Temple and Schur bounds for Fe₃Gd as a cubane

Site 1 is Gd³⁺ (s = 7/2); sites 2, 3, 4 are Fe³⁺ (s = 5/2). H = Σ J Sᵢ·Sⱼ over 6 bonds (model values, cm⁻¹):
J = 22 on 2–4
J = 20 on 2–3
J = 15 on 3–4
J = 1 on 1–2, 1–3, 1–4
Bound E(S), the lowest energy of total spin S, and find the ground state's spin.

Bounds are rounded outwards (lower ones down, upper ones up), and the squared elements w and the terms of Schur's sum are rounded up. Errors and differences come from the printed numbers.

With S(…) summing spins, H is H₀ = 15 S₃·S₄ + 20 S₂·S(3,4) + S₁·S(2,3,4) plus V = 2 S₂·S₄. If S(3,4) and S(2,3,4) have spins a and b, H₀ has Kambe's levels ε = −2.5 a(a+1) + 9.5 b(b+1) + 0.5 S(S+1) − 226.625. Also 2 S₂·S₄ ≥ −2×(5/2)×(5/2 + 1) = −17.5.

By Weyl, a sector's nth level is at least its nth ε − 17.5; ρ is this bound for n = 2. Its first Kambe state has ⟨H⟩ = η ≥ E, where each bond of V adds J × projection factors × the dot product of the groups it joins. V's squared elements w to other states follow from 6j symbols, and only nonzero ones are listed. Temple gives E ≥ η − Σw/(ρ − η) if η < ρ. The Schur complement gives E ≥ L if L < ρ and Σ w/(ε − 17.5 − L) ≤ η − L.

S = 3, 26 multiplets: (a, b) = (3, 1/2) at ε = −243.5, (4, 3/2) at −235, (2, 1/2) at −228.5, (3, 3/2) at −215, …
  η = −243.5 + 2×(1/2)×(−10) = −253.5, and ρ = −252.5.
  To (2, 1/2) at −228.5: w = 2²×27/16 = 6.75
  Temple: E ≥ −253.5 − 6.75/1 ≥ −260.250.
  Schur: L = −254.313 works, as 6.75/8.313 ≤ 0.812 ≤ 0.813.

S = 2, 22 multiplets: (a, b) = (4, 3/2) at ε = −238, (3, 3/2) at −218, (5, 5/2) at −215.5, (2, 3/2) at −203, …
  η = −238 + 2×(1/2)×(−25/2) = −250.5, and ρ = −235.5.
  To (3, 3/2) at −218: w = 2²×75/28 < 10.72
  Temple: E ≥ −250.5 − 10.72/15 ≥ −251.215.
  Schur: L = −251.184 works, as 10.72/15.684 ≤ 0.6835 ≤ 0.684.

S = 4, 27 multiplets: (a, b) = (3, 1/2) at ε = −239.5, (4, 3/2) at −231, (2, 1/2) at −224.5, (3, 3/2) at −211, …
  η = −239.5 + 2×(1/2)×(−10) = −249.5, and ρ = −248.5.
  To (2, 1/2) at −224.5: w = 2²×27/16 = 6.75
  Temple: E ≥ −249.5 − 6.75/1 ≥ −256.250.
  Schur: L = −250.313 works, as 6.75/8.313 ≤ 0.812 ≤ 0.813.

Diagonalization certifies −253.86750 ≤ E(3) ≤ −253.86749. Errors from that upper end, relative to η − E ≈ −253.5 + 253.86749 = 0.36749, with Schur and Ritz keeping the lowest Kambe states exactly:
  Weyl: ≥ −261 (1941%)
  Temple: ≥ −260.250 (1737%)
  1 to 2 states: ≥ −254.313 (121%), ≤ −253.5 (100%)
  3 states: ≥ −253.86750 (<0.01%), ≤ −253.86749 (<0.01%)
Second-order perturbation theory, −253.5 − 6.75/15 ≈ −253.950, is too low by 22% of η − E.

For other spins Weyl gives E(5) ≥ −243.5 from (4, 3/2), E(1) ≥ −235 from (5, 5/2), E(6) ≥ −215 from (5, 5/2), and no less for the rest. So S = 3 is lowest, by between −251.184 + 253.86749 = 2.68349 and −250.5 + 253.8675 = 3.3675 cm⁻¹.